A quantum dot of 14 unit cubes in three layers

Layer 1:
· · · · · ·
· · · · · ·
· A B · · ·
C D E · · ·

Layer 2:
· · · F · ·
· · G H · ·
· · I J · ·
· · · · · ·

Layer 3:
· · · · · ·
· · · · · ·
· · K L M N
· · · · · ·

Layers are stacked along z, with x to the right and y up the page. Bound the lowest eigenvalue λ of the continuum −∇² in the union of A to N, with ψ = 0 on its surface. Then bound the probabilities of some well-occupied cubes.

Bounds, including those on probabilities, are rounded outwards (lower ones down, upper ones up). Gaps and the probabilities' ranges come from the printed bounds.

Enlarging the dot lowers λ, so the enclosing 6×4×3 box gives λ ≥ π²(1/36 + 1/16 + 1/9) ≥ 1.987. The ball of the same volume 14, with a radius just under 1.4952, lies lower too (Faber–Krahn), so λ ≥ π²/1.4952² ≥ 4.414. Along a wall-to-wall chord of length ℓ, the kinetic energy is at least π²/ℓ² per unit probability. Summed over the axis-parallel chords through a point, 1/ℓ² is 1/9 + 1/4 + 1/4 = 11/18 in B, I and J; 1/16 + 1/9 + 1 = 169/144 in K; 1/16 + 1/4 + 1 = 21/16 in L; 1/9 + 1/4 + 1 = 49/36 in D, E and H; 1/4 + 1/4 + 1 = 3/2 in A and G; 1/16 + 1 + 1 = 33/16 in M and N; and no less in C and F. So λ ≥ 11π²/18 ≥ 6.031.

A plane section, which costs at least its own lowest level (certified separately), can replace two of the chords. Each cube then pays for its section and for the chord normal to it.

normal | sections and their lower bounds | a cheapest cube | λ ≥
x | BEGIK 7.68; FHJL 9.35; AD 12.33; C, M, N 19.73 | K: 7.68 + π²/16 | 8.29
y | ABIJKLMN 4.46; CDE 10.96; GH 12.33; F 19.73 | J: 4.46 + π²/9 | 5.55
z | ABCDE, FGHIJ 4.69; KLMN 10.48 | B: 4.69 + π²/9 | 5.78

The inscribed 2×2×1 box ABDE gives λ ≤ 3π²/2 ≤ 14.81. A better trial state mixes the normalized ground states of four boxes, each extended by zero: u₁ on GHIJ (2×2×1, level 14.81), u₂ on IJKL (2×1×2, level 14.81), u₃ on BIK (1×1×3, level 20.84) and u₄ on FHJ (1×3×1, level 20.84). Where they overlap, (∫uᵢuⱼ, ∫∇uᵢ·∇uⱼ) is (0.360, 2.67) for u₁u₂; (0.258, 1.56) for u₁u₃; (0.486, 6.54) for u₁u₄ and u₂u₃; (0.129, 0.779) for u₂u₄. These are rounded to the safe side, and ψ = 10u₁ + 9u₂ + 2u₃ + u₄ has ∫ψ² ≥ 290.658 and ∫|∇ψ|² ≤ 3708.072, so λ ≤ 12.76.

Hersch's method gives each shared face its own number p, and adds p∫ψ² over that face to the energy on one side and −p∫ψ² on the other, which changes nothing in total. Each cube then separates into intervals with these Robin coefficients at their ends (∞ at walls), and λ is at least the lowest cube's level. The table gives each interval's two coefficients and its ground state, with rounded constants and coordinates measured within the cube, and adds up the exact levels, each rounded down.

cube | x ends: ground state | y | z | level ≥
A | (∞, −1.9): sinh(1.80x) | (0.7, ∞): sin(1.92(1−y)) | (∞, ∞): sin(πz) | −3.24 + 3.68 + 9.86 = 10.30
B | (1.9, ∞): sin(2.27(1−x)) | (1.9, ∞): sin(2.27(1−y)) | (∞, −1): z | 5.14 + 5.14 = 10.28
C | (∞, −3): sinh(2.98x) | (∞, ∞): sin(πy) | (∞, ∞): sin(πz) | −8.91 + 9.86 + 9.86 = 10.81
D | (3, −0.9): sinh(0.597x + 0.20) | (∞, −0.7): sin(0.921y) | (∞, ∞): sin(πz) | −0.36 + 0.84 + 9.86 = 10.34
E | (0.9, ∞): sin(1.99(1−x)) | (∞, −1.9): sinh(1.80y) | (∞, ∞): sin(πz) | 3.97 − 3.24 + 9.86 = 10.59
F | (∞, ∞): sin(πx) | (−3, ∞): sinh(2.98(1−y)) | (∞, ∞): sin(πz) | 9.86 − 8.91 + 9.86 = 10.81
G | (∞, 0.2): sin(1.69x) | (−1.7, ∞): sinh(1.55(1−y)) | (∞, ∞): sin(πz) | 2.85 − 2.42 + 9.86 = 10.29
H | (−0.2, ∞): sin(1.43(1−x)) | (−1.3, 3): sinh(1.20(1−y) + 0.43) | (∞, ∞): sin(πz) | 2.05 − 1.45 + 9.86 = 10.46
I | (∞, 0.5): sin(1.84x) | (∞, 1.7): sin(2.22y) | (1, 1.5): cos(1.42z − 0.61) | 3.37 + 4.94 + 2.02 = 10.33
J | (−0.5, ∞): sin(1.17(1−x)) | (∞, 1.3): sin(2.12y) | (∞, 1.3): sin(2.12z) | 1.35 + 4.49 + 4.49 = 10.33
K | (∞, −0.1): sin(1.50x) | (∞, ∞): sin(πy) | (−1.5, ∞): sinh(1.29(1−z)) | 2.26 + 9.86 − 1.66 = 10.46
L | (0.1, 3): sin(1.25(1−x) + 0.40) | (∞, ∞): sin(πy) | (−1.3, ∞): sinh(0.978(1−z)) | 1.57 + 9.86 − 0.96 = 10.47
M | (−3, 3): exp(−3x) | (∞, ∞): sin(πy) | (∞, ∞): sin(πz) | −9.00 + 9.86 + 9.86 = 10.72
N | (−3, ∞): sinh(2.98(1−x)) | (∞, ∞): sin(πy) | (∞, ∞): sin(πz) | −8.91 + 9.86 + 9.86 = 10.81

Hence λ ≥ 10.28, set by B, which beats the planes' 8.29. Subdividing tightens this. Each row below uses the optimal p on its grid for the lower bound, and Rayleigh–Ritz with piecewise triquadratic functions for the upper one. Graded parts grow as 1:3:5 from both ends.

parts per side | numbers p | functions | lower | upper | gap/upper | time
1 | 16 | 33 | 10.37 | 11.91 | 13% | 10 ms
2 equal | 232 | 531 | 10.83 | 11.70 | 7.4% | 40 ms
4 equal | 2272 | 5607 | 11.19 | 11.61 | 3.6% | 0.4 s
4 graded | 2272 | 5607 | 11.30 | 11.58 | 2.4% | 0.4 s
6 graded | 8136 | 20603 | 11.42 | 11.57 | 1.3% | 2.7 s

Add a potential ±v where the ground state has probability P. As a trial state it gives λ(±v) ≤ λ ± vP, so with λ ≤ 11.57, Hersch's lower bounds on λ(+v) and λ(−v) confine P.

place | v | λ(+v) ≥ | λ(−v) ≥ | proved range of P | best trial state
I | 5 | 12.64 | 9.06 | 21.4% to 50.2% | 35.2%
J | 5 | 12.26 | 9.57 | 13.8% to 40.0% | 26.7%
G | 5 | 11.66 | 10.59 | 1.8% to 19.6% | 9.5%